A Landau-level droplet of ten spin-polarized fermions at L = 59 with inverse-square repulsion: bounds from smaller clusters

Ten spin-polarized fermions in the plane are restricted to one Landau level, with orbitals of angular momentum 0, 1, 2, … and total angular momentum L = 59, which leaves 128 states. A pair of relative angular momentum m (odd) has the energy V_m = 1/m, which is 1/r² in the lowest level, scaled. Bound the least interaction energy E.

Bounds are rounded outwards (lower ones down, upper ones up), the certificate's constant down, and the first term of each S(x) up. Gaps come from the printed numbers.

The energy is Σ V_m n_m, where n_m ≥ 0 is the mean number of pairs with that m, so conditions on the n_m bound it from below. The m of the 45 pairs sum to 10/2 times the part of L that isn't in the centre of mass, so Σ m n_m ≤ 10·59/2 = 295, a mean m ≤ 59/9. The optimum, on the convex hull of V_m, is n₅ = 10 and n₇ = 35, with V₅ = 0.2 and V₇ = 1/7, so E ≥ 10·0.2 + 35·(1/7) → 7.00.

The guiding-centre structure factor at wave number √x is a mean square. Averaged over directions, that says S(x) = 5 exp(x/2) + Σ n_m L_m(x) ≥ 0, with Laguerre's L_m. With the first term rounded up, that optimum has S(0.5) ≈ 6.43 + 10·(−0.446) + 35·(−0.518) ≈ −16.2. Imposing it at 19 points up to x = 5 gives 13.29, at n₁ ≈ 4.92, n₃ ≈ 19.10, n₉ ≈ 13.58, n₁₁ ≈ 1.15, n₁₅ ≈ 4.14 and n₁₇ ≈ 2.10 (rounded afterwards). The rounded certificate is V_m ≥ 0.7927 − 0.0511 m + 0.328 L_m(0.5) + 0.482 L_m(0.6) + 0.159 L_m(1.5) + 0.0196 L_m(2) for m = 1, 3, …, 59, so E ≥ 45·0.7927 − 0.0511·295 − 0.328·6.43 − 0.482·6.75 − 0.159·10.59 − 0.0196·13.6 ≥ 13.28. The unrounded certificate, which isn't printed, proves the stronger 13.29.

Clusters give another bound. Let e_k(M) be the least energy of k particles with angular momentum M. Any k of the ten have the same energy per pair as the whole, and a mean internal M ≤ 59(k − 1)/9, so the lower convex hull of e_k over all M ≤ 59 bounds that energy. Only M near the mean are listed, but the hull also takes in the others, bounded by diagonalization or by the hull for k − 1.
k = 3, mean M ≤ 118/9: for M = 9 to 18, e₃ ≥ 0.7543, 0.7543, 0.7236, 0.55, 0.55, 0.5452, 0.4305, 0.4305, 0.4269, 0.3541. The hull rests on M = 12 and 15, so E ≥ (45/3)·[(17/27)·0.55 + (10/27)·0.4305] ≥ 7.58.
k = 4, mean M ≤ 59/3: for M = 15 to 24, e₄ ≥ 1.817, 1.7725, 1.7541, 1.2795, 1.2795, 1.2419, 1.1829, 1.026, 1.026, 1.0003. The hull rests on M = 18 and 22, so E ≥ (45/6)·[(7/12)·1.2795 + (5/12)·1.026] ≥ 8.80.
k = 5, mean M ≤ 236/9: for M = 22 to 31, e₅ ≥ 2.9873, 2.9873, 2.9278, 2.4497, 2.4497, 2.3918, 2.3442, 2.2767, 1.886, 1.886. The hull rests on M = 25 and 30, so E ≥ (45/10)·[(34/45)·2.4497 + (11/45)·1.886] ≥ 10.40.

From above, the best single configuration, in the orbitals 0, 1, 2, 5, 6, 7, 8, 9, 10, 11, has n₁, n₃, …, n₁₅ ≈ 9.63, 8.78, 6.63, 5.54, 3.92, 2.93, 2.46, 2.34 and, from all its unrounded n_m, E ≤ 15.88. Diagonalization gives 8.86, 9.52, 6.75, 5.33, 4.19, 3.22, 2.38, 1.85 and E ≤ 15.37.
bound | largest matrix | E ≥ | gap/15.37 | time
pairs | 1 | 7.00 | 54% | –
pairs and S(x) | 1 | 13.29 | 14% | 50 ms
k = 3 | 27 | 7.58 | 51% | 10 ms
k = 4 | 120 | 8.80 | 43% | 40 ms
k = 5 | 748 | 10.40 | 32% | 0.4 s

For L = 56 to 61, the best of these methods, rerun at each L, put E in [14.17, 16.41], [13.87, 16.00], [13.57, 15.75], [13.29, 15.37], [13.04, 15.19], [12.81, 14.86].